He⁺ in a hard sphere with a trigonal field and a magnetic field

In atomic units and without spin, H = ½(p + A)² − 2/r + 20(x³ − 3xy²), with A = 2(−y, x, 0), in the continuum ball r < 1, with ψ = 0 at its wall. Enclose E, the lowest level with L_z ≡ 0 mod 3 and even parity in z. Levels are counted within that sector.

Bounds are rounded outwards (lower ones and floors down, upper ones up). Gaps come from the printed numbers.

Split off U = 20(x³ − 3xy²) + 2(x² + y²), which is at least −20 in the ball. The rest, including 2L_z, separates, and local energies bound its first levels:
level | orbital (m) | at least | with U = −20
1 | 1s | −0.51 | −20.51
2 | 3d (0) | 13.31 | −6.69
3 | 2s | 13.31 | −6.69
4 | 4f (−3) | 15.36 | −4.64
5 | 4f (3) | 27.36 | 7.36
6 | 5g (0) | 30.58 | 10.58
7 | 6h (−3) | 34.98 | 14.98

Try f = (1 − r)Y(0, 0), where Y(ℓ, m) are normalized spherical harmonics with Condon–Shortley signs.
  (x³ − 3xy²)Y(0, 0) = r³[−(2√35/35)Y(3, 3) + (2√35/35)Y(3, −3)], and ⟨r³⟩ = 5/28.
  (x² + y²)Y(0, 0) = r²[(2/3)Y(0, 0) − (2√5/15)Y(2, 0)], and ⟨r²⟩ = 2/7.
With ⟨½p²⟩ = 5 and ⟨1/r⟩ = 5/2, E ≤ 5 − 5 + 8/21 ≤ 0.39, and the variance is 16.98. Temple's bound E ≥ ⟨H⟩ − variance/(ρ − ⟨H⟩) needs a floor ρ under level 2 but above ⟨H⟩, and −6.69 is too low.

To raise it, replace U by sU − 20(1 − s), so that every level rises with s. A floor ρ for one level then stays valid at larger s. There, each negative root of (H − ρ)v = μ(H − ρ)²v in a basis gives a floor ρ + 1/μ for one of the levels below (Lehmann). With 190 polynomials, and each s chosen beforehand from their Ritz values:
s | floor used | new floors, from level 1 | seconds, given the matrices
0.2 | 14.98 for level 7 | −16.45, −2.70, −2.65, −0.38, 11.52, 14.65 | 0.02
0.3 | 14.65 for level 6 | −14.43, −0.79, −0.63, 1.81, 13.60 | 0.01
0.8 | 13.60 for level 5 | −4.37, 8.33, 9.45, 12.85 | 0.01
0.95 | 12.85 for level 4 | −1.37, 10.98, 12.47 | 0.01
1 | 12.47 for level 3 | −0.37, 11.85 | 0.01
With ρ = 11.85 as the floor for level 2, the single function f gives about 0.381 − 16.98/11.47, so E ≥ −1.1. Three orthogonal functions, each normalized, do better:
function | row of H | row of H² | coefficient
(1 − r)Y(0, 0) | 0.381, 2.898, −1.665 | 17.128, 66.561, −61.464 | 30
(1 − r)(r − 1/2)Y(0, 0) | 2.898, 14.444, −2.202 | 66.561, 351.688, −134.525 | −5
r³(1 − r)Y(3, 3) | −1.665, −2.202, 31.776 | −61.464, −134.525, 1439.203 | 1
That mixture has ⟨H⟩ ≈ −211.504/926 ≈ −0.228, ⟨H²⟩ ≈ 3335.713/926 ≈ 3.602 and variance 3.55, so −0.53 ≤ E ≤ −0.22.

Lehmann's lower bound is Temple's for the best mixture. Here it and Ritz's upper bound use polynomials in r, x, y and z that vanish at the wall, and Δ ≈ 12.2 is the distance to level 2.
degree | functions | Lehmann from 11.85 | Ritz | gap/Δ | seconds, given the matrices
1 | 1 | −1.1 | 0.4 | 0.12 | 0.003
2 | 2 | −0.56 | −0.19 | 0.030 | 0.004
3 | 4 | −0.44 | −0.21 | 0.019 | 0.004
4 | 8 | −0.382 | −0.338 | 0.0036 | 0.004
5 | 13 | −0.3649 | −0.3605 | 3.6e-4 | 0.004
7 | 30 | −0.36325 | −0.36228 | 8.0e-5 | 0.005
9 | 57 | −0.362848 | −0.362792 | 4.6e-6 | 0.007
11 | 98 | −0.3628091 | −0.3628057 | 2.8e-7 | 0.01
The first floor, −6.69, is below E itself.

The best function has ⟨x³ − 3xy²⟩ ≈ −0.0158 (f has 0) and ⟨x² + y²⟩ ≈ 0.149 (f has 0.190), and its largest weights are 0.9919 on Y(0, 0), 0.0060 on Y(3, −3), 0.0020 on Y(3, 3), 4.2e-5 on Y(6, −6) and 1.8e-5 on Y(2, 0) (uncertified).

Scaling the applied fields:
factor | steps in s | level 2's floor before | after | lower | upper
0.1 | 1 | 11.31 | 13.29 | −0.4986 | −0.4985
0.3 | 1 | 7.31 | 12.92 | −0.4870 | −0.4869
0.7 | 3 | −0.69 | 12.68 | −0.4305 | −0.4304
1 | 5 | −6.69 | 11.85 | −0.3629 | −0.3628
1.3 | 6 | −12.69 | 10.70 | −0.2801 | −0.2800